Three strictly correlated electrons in a nanocrystal of 12 cubes

In continuous space, the density ρ is constant on unit cubes, listed with their lowest corners: A (2,0,0) 0.4, B (0,1,0) 0.2, C (1,1,0) 0.1, D (2,1,0) 0.2, E (3,1,0) 0.35, F (4,1,0) 0.35, G (0,2,0) 0.4, H (1,2,0) 0.25, J (2,2,0) 0.1, K (2,3,0) 0.3, L (1,1,1) 0.1, M (2,3,1) 0.25. Pairs at distance d repel with w = 1/d. V is the least mean repulsion of any plan, a joint distribution of the 3 positions with density ρ.

Bounds on V are rounded outwards (lower ones down, upper ones up). Gaps come from the printed numbers.

With ∫rρ = (6.9, 5.95, 1.85) and ∫r²ρ = 37.00, the mean d² of a pair is at most (37.00 − 86.44/3) ≈ 8.19, which would need a fixed centre of mass. As w is falling and convex in d², V ≥ 1.048.

A plan on cell centres becomes a continuous one, with the same distances, when all particles slide together across their cells. This one gives V ≤ 1.228:
probability | cells | d² | repulsion, rounded
0.2 | AFH | 5, 5, 10 | 0.447 + 0.447 + 0.316 = 1.210
0.1 | AGJ | 8, 4, 4 | 0.354 + 0.500 + 0.500 = 1.354
0.1 | AGK | 8, 9, 5 | 0.354 + 0.333 + 0.447 = 1.134
0.15 | BEK | 9, 8, 5 | 0.333 + 0.354 + 0.447 = 1.134
0.05 | BEM | 9, 9, 6 | 0.333 + 0.333 + 0.408 = 1.074
0.1 | CEM | 4, 6, 6 | 0.500 + 0.408 + 0.408 = 1.316
0.1 | DFG | 4, 5, 17 | 0.500 + 0.447 + 0.243 = 1.190
0.1 | DGM | 5, 5, 6 | 0.447 + 0.447 + 0.408 = 1.302
0.05 | EKL | 5, 5, 6 | 0.447 + 0.447 + 0.408 = 1.302
0.05 | FHL | 10, 10, 2 | 0.316 + 0.316 + 0.707 = 1.339

For a lower bound, take any plan and round each coordinate up or down at random, independently and without bias, to a mesh of spacing h. That adds a variance of h²/6 on average, so if w″ ≤ κ the repulsion rises by at most κh²/6 for each pair and axis, or 3κh²/2 in all. Lowering 1/d to (3c² − d²)/(2c³) for d < c makes κ = 2/c³. Whatever the plan, each cell's weight goes equally to its corners, giving node occupations m. So for any potential u on the nodes, the rounded plan costs at least the mesh bound, Σmu + min(repulsion − Σu), minimized over all their configurations. For h = 1 and c = 2.8, with an optimal u rounded:
y = 0, z = 0, x = 2, 3: m = 0.05, 0.05; u = 0.142, 0.122
y = 1, z = 0, x = 0, 1, 2, 3, 4, 5: m = 0.025, 0.0375, 0.0875, 0.11875, 0.0875, 0.04375; u = 0.07, 0.198, 0.3, 0.265, 0.143, 0
y = 2, z = 0, x = 0, 1, 2, 3, 4, 5: m = 0.075, 0.11875, 0.08125, 0.08125, 0.0875, 0.04375; u = 0.104, 0.27, 0.358, 0.322, 0.193, 0.022
y = 3, z = 0, x = 0, 1, 2, 3: m = 0.05, 0.08125, 0.08125, 0.05; u = 0.076, 0.219, 0.3, 0.269
y = 4, z = 0, x = 2, 3: m = 0.0375, 0.0375; u = 0.153, 0.125
y = 0, z = 1, x = 2, 3: m = 0.05, 0.05; u = 0.148, 0.127
y = 1, z = 1, x = 0, 1, 2, 3, 4, 5: m = 0.025, 0.05, 0.1, 0.11875, 0.0875, 0.04375; u = 0.078, 0.208, 0.311, 0.275, 0.149, 0.007
y = 2, z = 1, x = 0, 1, 2, 3, 4, 5: m = 0.075, 0.13125, 0.09375, 0.08125, 0.0875, 0.04375; u = 0.106, 0.278, 0.374, 0.336, 0.199, 0.029
y = 3, z = 1, x = 0, 1, 2, 3: m = 0.05, 0.08125, 0.1125, 0.08125; u = 0.081, 0.219, 0.313, 0.278
y = 4, z = 1, x = 2, 3: m = 0.06875, 0.06875; u = 0.158, 0.129
y = 1, z = 2, x = 1, 2: m = 0.0125, 0.0125; u = 0.128, 0.18
y = 2, z = 2, x = 1, 2: m = 0.0125, 0.0125; u = 0.174, 0.255
y = 3, z = 2, x = 2, 3: m = 0.03125, 0.03125; u = 0.201, 0.177
y = 4, z = 2, x = 2, 3: m = 0.03125, 0.03125; u = 0.088, 0.062
Rounded down, Σmu is 0.6291 and the minimum is 0.3895, with particles at (3, 3, 0), (3, 1, 1) and (0, 2, 1).

Finer meshes, with upper bounds from sliding plans across cells of side h (the best of which stands for V in gap/V), give
h | nodes | c | mesh bound | 3κh²/2, rounded up | V ≥ | V ≤ | gap/V | time
1 | 48 | 2.8 | 1.018 | 0.137 | 0.881 | 1.228 | 30% | 0.04 s
1/2 | 213 | 2.5 | 1.088 | 0.048 | 1.040 | 1.153 | 9.8% | 0.8 s
None of these lower bounds beats the first one, from the moments.

Averages over the finest plan (uncertified):
one electron in | the others' centre | nearest neighbour
A, around (2.5, 0.5, 0.5) | (2.2, 2.5, 0.7) | 2.3
B, around (0.5, 1.5, 0.5) | (2.8, 2.5, 0.7) | 2.6
C, around (1.5, 1.5, 0.5) | (3.2, 2.4, 0.7) | 2.3
D, around (2.5, 1.5, 0.5) | (2.2, 2.4, 0.6) | 2.3
E, around (3.5, 1.5, 0.5) | (1.5, 2.3, 0.7) | 2.4
F, around (4.5, 1.5, 0.5) | (1.7, 2.0, 0.6) | 2.5
G, around (0.5, 2.5, 0.5) | (3.0, 1.8, 0.6) | 2.4
H, around (1.5, 2.5, 0.5) | (3.0, 1.4, 0.7) | 2.3
J, around (2.5, 2.5, 0.5) | (1.8, 1.4, 0.6) | 2.2
K, around (2.5, 3.5, 0.5) | (2.1, 1.4, 0.6) | 2.4
L, around (1.5, 1.5, 1.5) | (2.7, 2.3, 0.3) | 2.2
M, around (2.5, 3.5, 1.5) | (2.0, 1.5, 0.4) | 2.4